Barta and Temple with polynomials for a Coulomb-plus-linear potential in a ball

(a) A particle in the unit ball, with ψ = 0 on the boundary, has H = −∇² + V with V = −1/r − 12r (ħ²/2m = 1). E₀ is its lowest energy with angular momentum ℓ = 1. Enclose E₀.
(b) As in (a), with V = −2/r − 12r.

Bounds are rounded outwards (lower ones down, upper ones up), the second level without V is rounded down, and energy variances are rounded up. Gaps and percentages come from the rounded numbers as printed.

(a) Writing ψ = rYf(r), with Y a spherical harmonic, makes f a radial function in 5 dimensions, with ∇²f = f″ + 4f′/r and weight r⁴.

If f > 0 inside, Barta's inequality gives E₀ ≥ inf U, where U = Hf/f.

For f = (1 − r)(1 − r/2) = 1 − 3r/2 + r²/2, Hf = 5/r − 7/2 − 25r/2 + 18r² − 6r³, and
  r(2 − r)(1 − r)(U − 67/8) = 10 − 95r/4 + r²/8 + 221r³/8 − 12r⁴ = (r − 2/3)²[(1 − r)(3/8 + 12r) + 909/64] + (1225/192)(r − 26/35)² ≥ 0
so E₀ ≥ 67/8 = 8.375.

For f = (1 − r)(1 + 2r/3 − r²) = 1 − r/3 − 5r²/3 + r³, Hf = 1/(3r) + 17 − 85r/3 + 3r² + 20r³ − 12r⁴, and
  r(3 + 2r − 3r²)(U − 52/5) = 1 + 104r/5 − 269r²/5 + 36r³/5 + 36r⁴ = (r − 2/3)²(71/45 + 276r/5 + 36r²) + (20/9)(r − 11/30)² ≥ 0
so E₀ ≥ 52/5 = 10.4.

Without V the second level of this sector is j² > 59, with j the second zero of the Bessel function of order 3/2. As for hydrogen, −(1/25)∇² − 1/r ≥ −(1/4)²/(1/25) = −25/16, which leaves 24/25 of the kinetic energy. As
  V + 1/r + 12 = 12 − 12r = 12(1 − r) ≥ 0
H's second level is E₁ ≥ 1416/25 − 25/16 − 12 > 43 = ρ. If E₁ ≥ ρ, then (H − E₀)(H − ρ) ≥ 0, so a state of mean energy η < ρ and variance σ² gives Temple's bounds η − σ²/(ρ − η) ≤ E₀ ≤ η.

For f = 1 − 9r²/4 + 5r³/4, (H − 11)f = −1/r + 23/2 − 129r/4 + 47r²/2 + 53r³/4 − 15r⁴. Averaging over the normalized measure, ⟨rⁿ⟩ = 5/(n + 5). Then
  ‖f‖² = ⟨1 − 9r²/2 + 5r³/2 + 81r⁴/16 − 45r⁵/8 + 25r⁶/16⟩ = 1 − 45/14 + 25/16 + 45/16 − 45/16 + 125/176 = 9/154
  (f, (H − 11)f) = ⟨−1/r + 23/2 − 30r − 29r²/8 + 1603r³/16 − 1731r⁴/16 − 7r⁵/16 + 805r⁶/16 − 75r⁷/4⟩ = −5/4 + 23/2 − 25 − 145/56 + 8015/128 − 2885/48 − 7/32 + 4025/176 − 125/16 = 349/29568
  ‖(H − 11)f‖² = ⟨1/r² − 23/r + 787/4 − 3155r/4 + 24865r²/16 − 1181r³ − 5179r⁴/8 + 6361r⁵/4 − 8471r⁶/16 − 795r⁷/2 + 225r⁸⟩ = 5/3 − 115/4 + 787/4 − 15775/24 + 124325/112 − 5905/8 − 25895/72 + 6361/8 − 42355/176 − 1325/8 + 1125/13 = 485/18018
so η = 11 + (349/29568)/(9/154) = 19357/1728 and σ² = (485/18018)/(9/154) − (349/1728)² < 0.42. Thus E₀ ≥ 19357/1728 − 0.42/(43 − 19357/1728) > 11.1887.

So 11.1887 ≤ E₀ ≤ 11.2020, a gap of 0.066% of the kinetic energy (20.2). Numerically (uncertified) E₀ ≈ 11.19845. On the same scale the lower bounds 8.3750, 10.4000 and 11.1887 miss it by 14%, 4.0% and 0.048%, and the upper by 0.018%.

(b) For f = (1 − r)(1 − r/2) = 1 − 3r/2 + r²/2, Hf = 4/r − 2 − 13r + 18r² − 6r³, and
  r(2 − r)(1 − r)(U − 34/5) = 8 − 88r/5 − 28r²/5 + 146r³/5 − 12r⁴ = (r − 2/3)²[r(66/5 − 12r) + 84/5] + (8/15)(1 − r)² ≥ 0
so E₀ ≥ 34/5 = 6.8.

For f = (1 − r)(1 + 2r/5 − 4r²/5) = 1 − 3r/5 − 6r²/5 + 4r³/5, Hf = 2/(5r) + 66/5 − 24r + 28r²/5 + 72r³/5 − 48r⁴/5, and
  r(5 + 2r − 4r²)(U − 26/3) = 2 + 74r/3 − 208r²/3 + 32r³/3 + 48r⁴ = r(r − 13/20)²(1096/15 + 48r) + (403/75)(r − 3/5)² + 41/625 + 61r/250 ≥ 0
so E₀ ≥ 26/3 > 8.6666.

As for hydrogen, −(1/12)∇² − 2/r ≥ −(1/2)²/(1/12) = −3, which leaves 11/12 of the kinetic energy. As
  V + 2/r + 12 = 12 − 12r = 12(1 − r) ≥ 0
H's second level is E₁ ≥ 649/12 − 3 − 12 > 39 = ρ.

For f = 1 − r/3 − 5r²/3 + r³, (H − 9)f = −2/(3r) + 25/3 − 71r/3 + 17r² + 11r³ − 12r⁴. Averaging over the normalized measure, ⟨rⁿ⟩ = 5/(n + 5). Then
  ‖f‖² = ⟨1 − 2r/3 − 29r²/9 + 28r³/9 + 19r⁴/9 − 10r⁵/3 + r⁶⟩ = 1 − 5/9 − 145/63 + 35/18 + 95/81 − 5/3 + 5/11 = 599/12474
  (f, (H − 9)f) = ⟨−2/(3r) + 77/9 − 76r/3 + 31r²/3 + 478r³/9 − 203r⁴/3 + 8r⁵/3 + 31r⁶ − 12r⁷⟩ = −5/6 + 77/9 − 190/9 + 155/21 + 1195/36 − 1015/27 + 4/3 + 155/11 − 5 = 151/8316
  ‖(H − 9)f‖² = ⟨4/(9r²) − 100/(9r) + 101 − 3754r/9 + 7459r²/9 − 1816r³/3 − 1295r⁴/3 + 942r⁵ − 287r⁶ − 264r⁷ + 144r⁸⟩ = 20/27 − 125/9 + 101 − 9385/27 + 37295/63 − 1135/3 − 6475/27 + 471 − 1435/11 − 110 + 720/13 = 76/3003
so η = 9 + (151/8316)/(599/12474) = 11235/1198 and σ² = (76/3003)/(599/12474) − (453/1198)² < 0.385. Thus E₀ ≥ 11235/1198 − 0.385/(39 − 11235/1198) > 9.3651.

So 9.3651 ≤ E₀ ≤ 9.3782, a gap of 0.065% of the kinetic energy (20.2). Numerically (uncertified) E₀ ≈ 9.37461. On the same scale the lower bounds 6.8000, 8.6666 and 9.3651 miss it by 13%, 3.5% and 0.047%, and the upper by 0.018%.